# Finding the square that refutes an approximate density matrix: one C–N σ bond and one lone pair of azetidine with its N–C4 bond stretched to 2.30 Å

Azetidine (C₃H₇N, SMILES C1CNC1, with its heavy atoms numbered from the left), with its N–C4 bond stretched from 1.47 to 2.30 Å. We keep 4 electrons in 3 localized RHF/6-31G orbitals, and freeze the other 28. Filled in the mean field: 1 = sp(N), 2 = σ(N–C4). Empty: 3 = σ*(N–C4).

H = Σ h_pq E_pq + ½ Σ (pq|rs) (E_pq E_rs − δ_qr E_ps), where E_pq = a†_p↑ a_q↑ + a†_p↓ a_q↓. It is defined by these rounded integrals, in units of 5 millihartree, with h_pq = h_qp and (pq|rs) = (qp|rs) = (rs|pq). Any others are zero.
h11 = −430, h22 = −336, h33 = −266, h12 = −18, h13 = −6, h23 = −80
(11|11) = 153, (11|22) = 90, (11|33) = 78, (22|22) = 94, (22|33) = 89, (33|33) = 99
(12|12) = 9, (13|13) = 7, (23|23) = 34
(11|12) = 1, (11|13) = −1, (11|23) = 37, (22|12) = 5, (22|13) = 4, (22|23) = 13, (33|12) = 3, (33|13) = 3, (33|23) = −4
(12|13) = 7, (12|23) = 1, (13|23) = −1

Proved bounds are rounded outwards. Means, estimates and other approximate numbers below are rounded one at a time, so a list of them can miss its exact total in the last digit, and one that shows as zero may just be small.

Several common approximations to the lowest energy E of 4 electrons aren't the energy of any state, so they can fall below E. When one does, its one- and two-electron density matrices must give a negative mean to some operator that is really nonnegative. The aim is to find a simple one, a square |A|² = A†A, since the same squares are what a rigorous lower bound would need.

## A trial state

H is small enough to diagonalize numerically, so we use the ground state and its energy to choose a short trial state, allowing up to six configurations and 20 determinants in all. For an upper bound, mix these configurations, where |2↑↓⟩ means a†_1↑ a†_1↓ a†_2↑ a†_3↓ acting on the vacuum, and so on:
φ1 = |220⟩
φ2 = |202⟩
φ3 = |2↑↓⟩ − |2↓↑⟩
φ4 = |↑↓2⟩ − |↓↑2⟩
φ5 = |022⟩
The determinant |220⟩ has the energy −2·430 − 2·336 + 153 + 94 + 4·90 − 2·9 = −943. By the Slater–Condon rules, the lower triangle of ⟨φi|H + 943|φj⟩ is
φ1: 0
φ2: 34, 101
φ3: 0, −34, 154
φ4: 2, −20, 4, 272
φ5: 7, 9, −14, −12, 220
Take ψ = 100 φ1 − 33 φ2 − 6 φ3 − 3 φ4 − 2 φ5. Then ⟨ψ|H + 943|ψ⟩ = −126111 and ⟨ψ|ψ⟩ = 11183, so E ≤ −943 − 126111/11183 ≤ −954.27.

## Three approximations

For each excited configuration φk, let v be its matrix element with φ1, d its diagonal element in the matrix above, and s = ⟨φk|φk⟩. Second-order (Epstein–Nesbet) perturbation theory gives it the amplitude −v/d and lowers the energy by v²/d. Treating the excitations as independent solves each 2 × 2 problem with φ1 exactly, which lowers the energy by √((d/2s)² + v²/s) − d/2s. The coupled electron pair approximation CEPA(0) keeps the couplings between the excitations, and solves Σ_l K_kl t_l = −v_k, with K the excited configurations' block of the matrix above. Each excitation then lowers the energy by −v t. We confine all three methods to these configurations, which we picked from the single and double excitations of φ1 in the ground state.

| configuration | v | d | s | second order | independent | CEPA(0) t | −v t |
| --- | --- | --- | --- | --- | --- | --- | --- |
| φ2 | 34 | 101 | 1 | 11.446 | 10.379 | −0.36917 | 12.552 |
| φ3 | 0 | 154 | 2 | 0.000 | 0.000 | −0.083 | 0.000 |
| φ4 | 2 | 272 | 2 | 0.015 | 0.015 | −0.0343 | 0.069 |
| φ5 | 7 | 220 | 1 | 0.223 | 0.223 | −0.0239 | 0.167 |

The energies are about −954.68 from second-order perturbation theory, −953.62 from independent excitations and −955.79 from CEPA(0). Diagonalizing gives E ≈ −954.36 (computed, not proved), so two of them are too low. Consider CEPA(0).

## Its density matrices

The linear equations make ⟨u|H − E₁|u⟩ stationary, for u = φ1 + Σ t φ and E₁ the energy of φ1, and its value is then Σ v t. So the method's energy is Σ w ⟨u|H|u⟩ for these unnormalized vectors u and weights w, with the amplitudes rounded:
u1 = φ1 − 0.369 φ2 − 0.083 φ3 − 0.034 φ4 − 0.024 φ5, with w = 1
u2 = φ1, with w = −0.152827
The last weight makes Σ w ⟨u|u⟩ = 1. With these rounded amplitudes, taking the means of all one- and two-electron operators by the same rule gives the energy −955.79 and the occupations (1.997, 1.712, 0.292), after rounding. Only φ1 has a negative weight. So a square can be negative only if it is smaller on u1 than on φ1, for their lengths.

## The search

Let P_pp = a_p↓ a_p↑ and P_pq = a_q↓ a_p↑ + a_p↓ a_q↑ remove singlet pairs, let R_pq = (√2 a_q↑ a_p↑, a_q↓ a_p↑ + a_q↑ a_p↓, √2 a_q↓ a_p↓) remove a triplet pair, and let S_pq = ½ a_p† σ a_q, with σ the Pauli matrices. Write P12 for P_pq with p = 1 and q = 2, and so on, and sum a vector's square over its components. Squares of the P and R make up the D condition, those of their adjoints the Q condition, and those of the E and S the G condition. In each of the six types P, R, P†, R†, E and S, start from an operator A that annihilates φ1, and an operator B that takes φ1, or another configuration, to the same place as A takes an excited configuration. The mean of |A + cB|² is least at c = −⟨A†B⟩/⟨B†B⟩, where it is ⟨A†A⟩ − ⟨A†B⟩²/⟨B†B⟩. To find such pairs, compute these means for every A that annihilates φ1 and every B of its type that doesn't, apart from the E_pp and S_pp.

Of the 20 pairs with |⟨A†B⟩| > 0.02 and ⟨B†B⟩ > 0.1, the table has the eight with the largest ⟨A†B⟩²/⟨B†B⟩, taking at most two of each type.

| A | B | ⟨A†A⟩ | ⟨A†B⟩ | ⟨B†B⟩ | least mean |
| --- | --- | --- | --- | --- | --- |
| P23 | P22 | 0.0310 | −0.1660 | 0.8477 | −0.0015 |
| P33 | P22 | 0.1390 | −0.3690 | 0.8477 | −0.0216 |
| R13 | R12 | 0.86524 | −0.31424 | 5.12437 | 0.8460 |
| P22† | P33† | 0.13616 | −0.36900 | 0.84717 | −0.0246 |
| P23† | P33† | 0.02756 | 0.16600 | 0.84717 | −0.0050 |
| E21 | E31 | 0.2907 | 0.1047 | 1.7081 | 0.2843 |
| E23 | E32 | 0.3022 | −0.7380 | 1.7219 | −0.0141 |
| S23 | S32 | 0.2060 | 0.5535 | 1.2708 | −0.0351 |

An operator can take part in several excitations, and then it needs a partner for each. So in each type, take up to ten operators from the leading pairs, and try every set of two to four of them that has an A and a B and is connected by means above 0.02 in size. The best set is the one whose matrix of means ⟨X†Y⟩ has the lowest eigenvalue, after a penalty for each extra operator. Of the 71 sets tried, the best in each type has only two operators.

## A negative square

Among the best sets of each type, the most negative eigenvalue is about −0.0296, and comes from moving an electron with a spin matrix. Rounding its eigenvector gives the square
|S23 − 0.43 S32|²
Its matrix elements ⟨u|·|u⟩ in u1 and u2 are about 0.00732 and 0.27735. With their weights these add up to about −0.03507, and exact arithmetic confirms that the sum is negative. In ψ, which is a real state, the same square has the mean 0.01462.

## Result

So it is proved that no state, pure or mixed, has these density matrices: they break the G condition. The lowest eigenvalues of the whole D, Q and G matrices, in these operators, are about −0.0242, −0.0248 and −0.0458. Imposing all three conditions and minimizing gives a lower bound of about −954.36 (computed, not proved), which rules out the approximate energy too, by 1.43.

# The same method for one N–O π bond and one lone pair of nitroxyl with its N–H bond stretched to 2.20 Å

Nitroxyl (HNO, SMILES N=O), with its N–H bond stretched from 1.06 to 2.20 Å. Bond lengths in Å: N–O 1.20. We keep 4 electrons in 3 localized RHF/def2-SVP orbitals, and freeze the other 12. Filled in the mean field: 1 = sp(N), 2 = π(N–O). Empty: 3 = π*(N–O).

H = Σ h_pq E_pq + ½ Σ (pq|rs) (E_pq E_rs − δ_qr E_ps), where E_pq = a†_p↑ a_q↑ + a†_p↓ a_q↓. It is defined by these rounded integrals, in millihartree, with h_pq = h_qp and (pq|rs) = (qp|rs) = (rs|pq). Any others are zero.
h11 = −2480, h22 = −2117, h33 = −1952, h23 = −204
(11|11) = 783, (11|22) = 439, (11|33) = 572, (22|22) = 602, (22|33) = 568, (33|33) = 618
(12|12) = 32, (13|13) = 83, (23|23) = 182
(11|23) = 162, (22|23) = −71, (33|23) = 32
(12|13) = 50

Several common approximations to the lowest energy E of 4 electrons aren't the energy of any state, so they can fall below E.

## A trial state

H is small enough to diagonalize numerically, so we use the ground state and its energy to choose a short trial state, allowing up to six configurations and 20 determinants in all. For an upper bound, mix these configurations, where |2↑↓⟩ means a†_1↑ a†_1↓ a†_2↑ a†_3↓ acting on the vacuum, and so on:
φ1 = |220⟩
φ2 = |202⟩
φ3 = |022⟩
φ4 = |2↑↓⟩ − |2↓↑⟩
The determinant |220⟩ has the energy −2·2480 − 2·2117 + 783 + 602 + 4·439 − 2·32 = −6117. By the Slater–Condon rules, the lower triangle of ⟨φi|H + 6117|φj⟩ is
φ1: 0
φ2: 182, 776
φ3: 83, 32, 1107
φ4: −2, 204, −100, 1056
Take ψ = 50 φ1 − 11 φ2 − 3 φ3 + 2 φ4. Then ⟨ψ|H + 6117|ψ⟩ = −123081 and ⟨ψ|ψ⟩ = 2638, so E ≤ −6117 − 123081/2638 ≤ −6163.6.

## Three approximations

| configuration | v | d | s | second order | independent | CEPA(0) t | −v t |
| --- | --- | --- | --- | --- | --- | --- | --- |
| φ2 | 182 | 776 | 1 | 42.7 | 40.6 | −0.24314 | 44.3 |
| φ3 | 83 | 1107 | 1 | 6.2 | 6.2 | −0.064 | 5.3 |
| φ4 | −2 | 1056 | 2 | 0.0 | 0.0 | 0.043 | 0.1 |

The energies are about −6165.9 from second-order perturbation theory, −6163.8 from independent excitations and −6166.7 from CEPA(0). Diagonalizing gives E ≈ −6163.7 (computed, not proved), so all three are too low. Consider CEPA(0).

## Its density matrices

The linear equations make ⟨u|H − E₁|u⟩ stationary, for u = φ1 + Σ t φ and E₁ the energy of φ1, and its value is then Σ v t. So the method's energy is Σ w ⟨u|H|u⟩ for these unnormalized vectors u and weights w, with the amplitudes rounded:
u1 = φ1 − 0.243 φ2 − 0.064 φ3 + 0.043 φ4, with w = 1
u2 = φ1, with w = −0.066843
With these rounded amplitudes, taking the means of all one- and two-electron operators by the same rule gives the energy −6166.7 and the occupations (1.992, 1.878, 0.130), after rounding. Only φ1 has a negative weight. So a square can be negative only if it is smaller on u1 than on φ1, for their lengths.

## The search

Of the 14 pairs with |⟨A†B⟩| > 0.02 and ⟨B†B⟩ > 0.1, the table has the eight with the largest ⟨A†B⟩²/⟨B†B⟩, taking at most two of each type.

| A | B | ⟨A†A⟩ | ⟨A†B⟩ | ⟨B†B⟩ | least mean |
| --- | --- | --- | --- | --- | --- |
| P23 | P22 | 0.0156 | 0.0860 | 0.9373 | 0.0077 |
| P33 | P22 | 0.0631 | −0.2430 | 0.9373 | 0.0001 |
| R13 | R12 | 0.3654 | 0.1953 | 5.6100 | 0.3586 |
| P22† | P33† | 0.05905 | −0.24300 | 0.93316 | −0.0042 |
| P23† | P33† | 0.0074 | −0.0860 | 0.9332 | −0.0005 |
| E13 | E31 | 0.0082 | −0.1280 | 1.8700 | −0.0006 |
| E23 | E32 | 0.1255 | −0.4860 | 1.8737 | −0.0006 |
| S23 | S32 | 0.0886 | 0.3645 | 1.3997 | −0.0063 |

Of the 24 sets tried, here is the best in each type, unless it has only two operators, with the lower triangle of its matrix of means.

For removing a singlet pair:
P33: 0.0631
P11: −0.0640, 0.9959
P22: −0.2430, 0.0156, 0.9373
Before rounding, its lowest eigenvalue is about −0.0032.

## A negative square

Among the best sets of each type, the most negative eigenvalue is about −0.0059, and comes from moving an electron with a spin matrix. Rounding its eigenvector gives the square
|S23 − 0.26 S32|²
Its matrix elements ⟨u|·|u⟩ in u1 and u2 are about 0.000434 and 0.101400. With their weights these add up to about −0.00634, and exact arithmetic confirms that the sum is negative. In ψ, which is a real state, the same square has the mean 0.00227.

## Result

So it is proved that no state, pure or mixed, has these density matrices: they break the G condition. The lowest eigenvalues of the whole D, Q and G matrices, in these operators, are about −0.0034, −0.0047 and −0.0084. Imposing all three conditions and minimizing gives a lower bound of about −6163.7 (computed, not proved), which rules out the approximate energy too, by 3.0.

# The same method for 4 electrons in 5 orbitals of GaCl at 2.55 Å

GaCl, with its nuclei 2.55 Å apart along z. We keep 4 electrons in 5 localized RHF/def2-SVP orbitals, and freeze the other 44. Filled in the mean field: 1 = σ(Ga–Cl), 2 = s(Ga). Empty: 3 = px(Ga), 4 = py(Ga), 5 = σ*(Ga–Cl).

H = Σ h_pq E_pq + ½ Σ (pq|rs) (E_pq E_rs − δ_qr E_ps), where E_pq = a†_p↑ a_q↑ + a†_p↓ a_q↓. It is defined by these rounded integrals, in units of 10 millihartree, with h_pq = h_qp and (pq|rs) = (qp|rs) = (rs|pq). Any others are zero.
h11 = −159, h22 = −132, h33 = −101, h44 = −101, h55 = −101, h12 = −10, h15 = 2, h25 = −10
(11|11) = 56, (11|22) = 23, (11|33) = 23, (11|44) = 23, (11|55) = 33, (22|22) = 38, (22|33) = 32, (22|44) = 32, (22|55) = 30, (33|33) = 31, (33|44) = 28, (33|55) = 27, (44|44) = 31, (44|55) = 27, (55|55) = 31
(12|12) = 1, (15|15) = 6, (23|23) = 7, (24|24) = 7, (25|25) = 5, (34|34) = 2, (35|35) = 2, (45|45) = 2
(11|12) = 2, (11|15) = −9, (11|25) = 6, (22|15) = 4, (22|25) = −1, (33|12) = 1, (33|15) = 3, (33|25) = 1, (44|12) = 1, (44|15) = 3, (44|25) = 1, (55|12) = 1, (55|25) = 2
(12|15) = 1, (12|25) = 2, (13|35) = 1, (14|45) = 1, (23|35) = 1, (24|45) = 1

Several common approximations to the lowest energy E of 4 electrons aren't the energy of any state, so they can fall below E.

## A trial state

H is small enough to diagonalize numerically, so we use the ground state and its energy to choose a short trial state, allowing up to six configurations and 20 determinants in all. For an upper bound, mix these configurations, where |↑200↓⟩ means a†_1↑ a†_2↑ a†_2↓ a†_5↓ acting on the vacuum, and so on:
φ1 = |22000⟩
φ2 = |20200⟩ + |20020⟩
φ3 = |02002⟩
φ4 = |20002⟩
φ5 = |↑200↓⟩ − |↓200↑⟩
φ6 = |↑↓200⟩ − |↓↑200⟩ + |↑↓020⟩ − |↓↑020⟩
The determinant |22000⟩ has the energy −2·159 − 2·132 + 56 + 38 + 4·23 − 2·1 = −398. By the Slater–Condon rules, the lower triangle of ⟨φi|H + 398|φj⟩ is
φ1: 0
φ2: 14, 118
φ3: 6, 0, 111
φ4: 5, 4, 1, 85
φ5: −2, 0, 16, −4, 102
φ6: 0, −24, 0, 0, −4, 260
Take ψ = 100 φ1 − 11 φ2 − 6 φ3 − 5 φ4 + 2 φ5 − φ6. Then ⟨ψ|H + 398|ψ⟩ = −23049 and ⟨ψ|ψ⟩ = 10315, so E ≤ −398 − 23049/10315 ≤ −400.23.

## Three approximations

| configuration | v | d | s | second order | independent | CEPA(0) t | −v t |
| --- | --- | --- | --- | --- | --- | --- | --- |
| φ2 | 14 | 118 | 2 | 1.661 | 1.617 | −0.1191 | 1.667 |
| φ3 | 6 | 111 | 1 | 0.324 | 0.323 | −0.0574 | 0.344 |
| φ4 | 5 | 85 | 1 | 0.294 | 0.293 | −0.0513 | 0.257 |
| φ5 | −2 | 102 | 2 | 0.039 | 0.039 | 0.026 | 0.052 |
| φ6 | 0 | 260 | 4 | 0.000 | 0.000 | −0.011 | 0.000 |

The energies are about −400.32 from second-order perturbation theory, −400.27 from independent excitations and −400.32 from CEPA(0). Diagonalizing gives E ≈ −400.29 (computed, not proved), so two of them are too low. Consider second-order perturbation theory.

## Its density matrices

For u = φ1 + t φk, and E₁ the energy of φ1, ⟨u|H − E₁|u⟩ is 2tv + t²d, which is −v²/d at t = −v/d. So the method's energy is Σ w ⟨u|H|u⟩ for these unnormalized vectors u and weights w, with the amplitudes rounded:
u1 = φ1 − 0.119 φ2, with w = 1
u2 = φ1 − 0.054 φ3, with w = 1
u3 = φ1 − 0.059 φ4, with w = 1
u4 = φ1 + 0.02 φ5, with w = 1
u5 = φ1, with w = −3.035519
With these rounded amplitudes, taking the means of all one- and two-electron operators by the same rule gives the energy −400.32 and the occupations (1.993, 1.936, 0.028, 0.028, 0.014), after rounding. Only φ1 has a negative weight. So a square can be negative only if it is smaller on the other vectors, taken together, than on φ1, for their lengths.

## The search

Of the 30 pairs with |⟨A†B⟩| > 0.02 and ⟨B†B⟩ > 0.1, the table has the eight with the largest ⟨A†B⟩²/⟨B†B⟩, taking at most two of each type.

| A | B | ⟨A†A⟩ | ⟨A†B⟩ | ⟨B†B⟩ | least mean |
| --- | --- | --- | --- | --- | --- |
| P33 | P22 | 0.01416 | −0.11900 | 0.96820 | −0.0005 |
| P44 | P22 | 0.01416 | −0.11900 | 0.96820 | −0.0005 |
| P22† | P33† | 0.0318 | −0.1190 | 0.9858 | 0.0174 |
| P22† | P44† | 0.0318 | −0.1190 | 0.9858 | 0.0174 |
| E23 | E32 | 0.02832 | −0.23800 | 1.93639 | −0.0009 |
| E24 | E42 | 0.02832 | −0.23800 | 1.93639 | −0.0009 |
| S23 | S32 | 0.0212 | 0.1785 | 1.4523 | −0.0007 |
| S24 | S42 | 0.0212 | 0.1785 | 1.4523 | −0.0007 |

Of the 49 sets tried, here is the best in each type, unless it has only two operators, with the lower triangle of its matrix of means.

For removing a singlet pair:
P33: 0.0142
P44: 0.0142, 0.0142
P55: 0.0000, 0.0000, 0.0064
P22: −0.1190, −0.1190, −0.0590, 0.9682
Before rounding, its lowest eigenvalue is about −0.0092.

For adding a singlet pair:
P11†: 0.0029
P22†: 0.0000, 0.0318
P15†: 0.0000, 0.0000, 0.0016
P55†: −0.0540, −0.0590, −0.0400, 0.9928
Before rounding, its lowest eigenvalue is about −0.0027.

## A negative square

Among the best sets of each type, the most negative eigenvalue is about −0.0092, and comes from removing a singlet pair. Rounding its eigenvector gives the square
|0.84 P33 + 0.84 P44 + P55 + 0.26 P22|²
Its matrix elements ⟨u|·|u⟩ in u1, u2, u3, u4 and u5 are about 0.003610, 0.070713, 0.040401, 0.067654 and 0.067600. With their weights these add up to about −0.02282, and exact arithmetic confirms that the sum is negative. In ψ, which is a real state, the same square has the mean 0.00494.

## Result

So it is proved that no state, pure or mixed, has these density matrices: they break the D condition. The lowest eigenvalues of the whole D, Q and G matrices, in these operators, are about −0.0106, −0.0051 and −0.0023. Imposing all three conditions and minimizing gives a lower bound of about −400.37 (computed, not proved), which is 0.05 below the approximate energy. So these squares rule out the method's density matrices, but this bound doesn't rule out its energy.

# The same method for three empty orbitals and two lone pairs of GaCl at 4.35 Å

GaCl, with its nuclei 4.35 Å apart along z. We keep 4 electrons in 5 localized RHF/def2-SVP orbitals, and freeze the other 44. Filled in the mean field: 1 = pz(Cl), 2 = s(Ga). Empty: 3 = px(Ga), 4 = py(Ga), 5 = pz(Ga).

H = Σ h_pq E_pq + ½ Σ (pq|rs) (E_pq E_rs − δ_qr E_ps), where E_pq = a†_p↑ a_q↑ + a†_p↓ a_q↓. It is defined by these rounded integrals, in units of 10 millihartree, with h_pq = h_qp and (pq|rs) = (qp|rs) = (rs|pq). Any others are zero.
h11 = −97, h22 = −124, h33 = −90, h44 = −90, h55 = −92, h12 = 1, h15 = −1, h25 = −4
(11|11) = 45, (11|22) = 14, (11|33) = 13, (11|44) = 13, (11|55) = 18, (22|22) = 39, (22|33) = 33, (22|44) = 33, (22|55) = 31, (33|33) = 32, (33|44) = 28, (33|55) = 27, (44|44) = 32, (44|55) = 27, (55|55) = 30
(15|15) = 4, (23|23) = 7, (24|24) = 7, (25|25) = 6, (34|34) = 2, (35|35) = 2, (45|45) = 2
(11|15) = 9, (11|25) = 2, (22|15) = −5, (33|15) = −4, (44|15) = −4, (55|15) = −3, (55|25) = 1
(12|25) = −1

Several common approximations to the lowest energy E of 4 electrons aren't the energy of any state, so they can fall below E.

## A trial state

H is small enough to diagonalize numerically, so we use the ground state and its energy to choose a short trial state, allowing up to six configurations and 20 determinants in all. For an upper bound, mix these configurations, where |22000⟩ means a†_1↑ a†_1↓ a†_2↑ a†_2↓ acting on the vacuum, and so on:
φ1 = |22000⟩
φ2 = |20200⟩ + |20020⟩
φ3 = |20002⟩
φ4 = |02002⟩
The determinant |22000⟩ has the energy −2·97 − 2·124 + 45 + 39 + 4·14 = −302. By the Slater–Condon rules, the lower triangle of ⟨φi|H + 302|φj⟩ is
φ1: 0
φ2: 14, 118
φ3: 6, 4, 63
φ4: 4, 0, 0, 51
Take ψ = 50 φ1 − 6 φ2 − 4 φ3 − 4 φ4. Then ⟨ψ|H + 302|ψ⟩ = −6136 and ⟨ψ|ψ⟩ = 2604, so E ≤ −302 − 6136/2604 ≤ −304.35.

## Three approximations

| configuration | v | d | s | second order | independent | CEPA(0) t | −v t |
| --- | --- | --- | --- | --- | --- | --- | --- |
| φ2 | 14 | 118 | 2 | 1.6610 | 1.6167 | −0.115665 | 1.6193 |
| φ3 | 6 | 63 | 1 | 0.5714 | 0.5663 | −0.0879 | 0.5274 |
| φ4 | 4 | 51 | 1 | 0.3137 | 0.3118 | −0.07843 | 0.3137 |

The energies are about −304.55 from second-order perturbation theory, −304.49 from independent excitations and −304.46 from CEPA(0). Diagonalizing gives E ≈ −304.39 (computed, not proved), so all three are too low. Consider second-order perturbation theory.

## Its density matrices

For u = φ1 + t φk, and E₁ the energy of φ1, ⟨u|H − E₁|u⟩ is 2tv + t²d, which is −v²/d at t = −v/d. So the method's energy is Σ w ⟨u|H|u⟩ for these unnormalized vectors u and weights w, with the amplitudes rounded:
u1 = φ1 − 0.119 φ2, with w = 1
u2 = φ1 − 0.095 φ3, with w = 1
u3 = φ1 − 0.078 φ4, with w = 1
u4 = φ1, with w = −2.043431
With these rounded amplitudes, taking the means of all one- and two-electron operators by the same rule gives the energy −304.55 and the occupations (1.988, 1.925, 0.028, 0.028, 0.030), after rounding. Only φ1 has a negative weight. So a square can be negative only if it is smaller on the other vectors, taken together, than on φ1, for their lengths.

## The search

Of the 16 pairs with |⟨A†B⟩| > 0.02 and ⟨B†B⟩ > 0.1, the table has the eight with the largest ⟨A†B⟩²/⟨B†B⟩, taking at most two of each type.

| A | B | ⟨A†A⟩ | ⟨A†B⟩ | ⟨B†B⟩ | least mean |
| --- | --- | --- | --- | --- | --- |
| P33 | P22 | 0.0142 | −0.1190 | 0.9627 | −0.0005 |
| P44 | P22 | 0.0142 | −0.1190 | 0.9627 | −0.0005 |
| P22† | P33† | 0.03735 | −0.11900 | 0.98584 | 0.0230 |
| P22† | P44† | 0.03735 | −0.11900 | 0.98584 | 0.0230 |
| E23 | E32 | 0.0283 | −0.2380 | 1.9253 | −0.0011 |
| E24 | E42 | 0.0283 | −0.2380 | 1.9253 | −0.0011 |
| S23 | S32 | 0.02124 | 0.17850 | 1.44398 | −0.0008 |
| S24 | S42 | 0.02124 | 0.17850 | 1.44398 | −0.0008 |

Of the 30 sets tried, here is the best in each type, unless it has only two operators, with the lower triangle of its matrix of means.

For removing a singlet pair:
P33: 0.0142
P44: 0.0142, 0.0142
P55: 0.0000, 0.0000, 0.0151
P22: −0.1190, −0.1190, −0.0950, 0.9627
Before rounding, its lowest eigenvalue is about −0.0141.

For adding a singlet pair:
P11†: 0.0061
P22†: 0.0000, 0.0373
P33†: 0.0000, −0.1190, 0.9858
P55†: −0.0780, −0.0950, 0.0000, 0.9849
Before rounding, its lowest eigenvalue is about −0.0033.

## A negative square

Among the best sets of each type, the most negative eigenvalue is about −0.0141, and comes from removing a singlet pair. Rounding its eigenvector gives the square
|0.86 P33 + 0.86 P44 + P55 + 0.31 P22|²
Its matrix elements ⟨u|·|u⟩ in u1, u2, u3 and u4 are about 0.011092, 0.046225, 0.102769 and 0.096100. With their weights these add up to about −0.03629, and exact arithmetic confirms that the sum is negative. In ψ, which is a real state, the same square has the mean 0.00727.

## Result

So it is proved that no state, pure or mixed, has these density matrices: they break the D condition. The lowest eigenvalues of the whole D, Q and G matrices, in these operators, are about −0.0167, −0.0074 and −0.0011. Imposing all three conditions and minimizing gives a lower bound of about −304.84 (computed, not proved), which is 0.29 below the approximate energy. So these squares rule out the method's density matrices, but this bound doesn't rule out its energy.